Width of the first band of the optical superlattice −5 cos 4x − 2 cos 6x

An atom on the infinite line has H = −d²/dx² + V with V = −5 cos 4x − 2 cos 6x, of period π, in recoil units. Bound the width of band 1, counting the lowest as 1.

Bounds are rounded outwards (lower ones down, upper ones up). Percentages, and bounds on the width for this V, come from the printed numbers.

V is even, so by Floquet theory gap n lies between the levels aₙ and bₙ that grow out of cos nx and sin nx. Band 1 runs from a₀ to min(a₁, b₁), and bounding all three as below shows that these are a₀ and a₁. Adding the amplitudes gives V ≥ v = −7.

a₀ is the lowest level among 1, cos 2x, cos 4x, …, where
V × 1 = −5 cos 4x − 2 cos 6x
V cos 2x = −2.5 cos 2x − cos 4x − 2.5 cos 6x − cos 8x
V cos 4x = −2.5 − cos 2x − 2.5 cos 8x − cos 10x
V cos 6x = −1 − 2.5 cos 2x − 2.5 cos 10x − cos 12x
Twice the mean of f(H − E)g, for f and g up to cos 6x, is the matrix

  [−2E, 0, −5, −2]
  [0, 1.5 − E, −1, −2.5]
  [−5, −1, 16 − E, 0]
  [−2, −2.5, 0, 36 − E]

At E = −0.84 its pivots in Gaussian elimination (exact in sign) are 1.68, 2.34, 1.53 and −0.393. As one is negative, min–max gives a₀ < −0.84. On the omitted waves H − E ≥ q² + v − E, where q ≥ 8 is the wave number. So the Schur complement is at least the matrix minus Σ uuᵀ/(q² + v − E), with u each wave's column of couplings. For the lower bound take E = −0.85:

omitted | u | denominator
cos 8x | (0, −1, −2.5, 0) | 64 − 7 + 0.85 = 57.85
cos 10x | (0, 0, −1, −2.5) | 100 − 7 + 0.85 = 93.85
cos 12x | (0, 0, 0, −1) | 144 − 7 + 0.85 = 137.85

The entries that change are
(2, 2): 2.35 − 1/57.85 ≈ 2.332714
(2, 3): −1 − 2.5/57.85 ≈ −1.043215
(3, 3): 16.85 − 6.25/57.85 − 1/93.85 ≈ 16.731307
(3, 4): 0 − 2.5/93.85 ≈ −0.026638
(4, 4): 36.85 − 6.25/93.85 − 1/137.85 ≈ 36.776150

The pivots become 1.70, 2.33, 1.56 and 0.0681. As none is negative, a₀ ≥ −0.85.

a₁ is the lowest level among cos x, cos 3x, cos 5x, …, where
V cos x = −2.5 cos 3x − 3.5 cos 5x − cos 7x
V cos 3x = −2.5 cos x − cos 3x − 2.5 cos 7x − cos 9x
V cos 5x = −3.5 cos x − 2.5 cos 9x − cos 11x
V cos 7x = −cos x − 2.5 cos 3x − 2.5 cos 11x − cos 13x
Up to cos 7x the matrix is

  [1 − E, −2.5, −3.5, −1]
  [−2.5, 8 − E, 0, −2.5]
  [−3.5, 0, 25 − E, 0]
  [−1, −2.5, 0, 49 − E]

At E = −0.3 its pivots are 1.30, 3.49, 2.90 and −0.388. As one is negative, a₁ < −0.3. For the lower bound take E = −0.307:

omitted | u | denominator
cos 9x | (0, −1, −2.5, 0) | 81 − 7 + 0.307 = 74.307
cos 11x | (0, 0, −1, −2.5) | 121 − 7 + 0.307 = 114.307
cos 13x | (0, 0, 0, −1) | 169 − 7 + 0.307 = 162.307

The entries that change are
(2, 2): 8.307 − 1/74.307 ≈ 8.29354
(2, 3): 0 − 2.5/74.307 ≈ −0.03364
(3, 3): 25.307 − 6.25/74.307 − 1/114.307 ≈ 25.21414
(3, 4): 0 − 2.5/114.307 ≈ −0.02187
(4, 4): 49.307 − 6.25/114.307 − 1/162.307 ≈ 49.24616

The pivots become 1.31, 3.51, 2.95 and 0.752. As none is negative, a₁ ≥ −0.307.

So 0.533 ≤ a₁ − a₀ ≤ 0.55. With other numbers of waves in each sector:

waves | a₀ | a₁ | uncertainty/width | time
1 | [−3.1, 0.1] | [−1.5, 1.1] | 1068% | 2 ms
2 | [−1.4, 0.1] | [−0.48, 0.20] | 401% | 2 ms
3 | [−0.87, −0.76] | [−0.316, −0.243] | 34% | 2 ms
4 | [−0.8499, −0.8408] | [−0.3062, −0.3004] | 2.7% | 2 ms
5 | [−0.8491, −0.8478] | [−0.30567, −0.30523] | 0.32% | 2 ms
6 | [−0.848935, −0.848893] | [−0.305638, −0.305618] | 0.011% | 2 ms
7 | [−0.8489325, −0.8489305] | [−0.30563649, −0.30563578] | 0.00050% | 2 ms

The width therefore lies in [0.54329401, 0.54329672], about 54% of the free value 1 − 0.

A band's Wannier function is centred on x = 0 if its two edges have the same parity, and on π/2 otherwise (Kohn, Zak). Certified with up to 24 waves, and rounded outwards:

band | bottom | top | centre
1 | a₀ ≥ −0.85 | a₁ ≤ −0.30 | 0
2 | b₁ ≥ 0.26 | a₂ ≤ 1.29 | π/2
3 | b₂ ≥ 6.17 | a₃ ≤ 8.62 | π/2

Changing one amplitude:

amplitude of cos 6x | width of band 1
2 | [0.543, 0.544]
0 | [0.791, 0.792]
−1 | [0.658, 0.659]
−2 | [0.543, 0.544]
−4 | [0.365, 0.366]
−6 | [0.244, 0.245]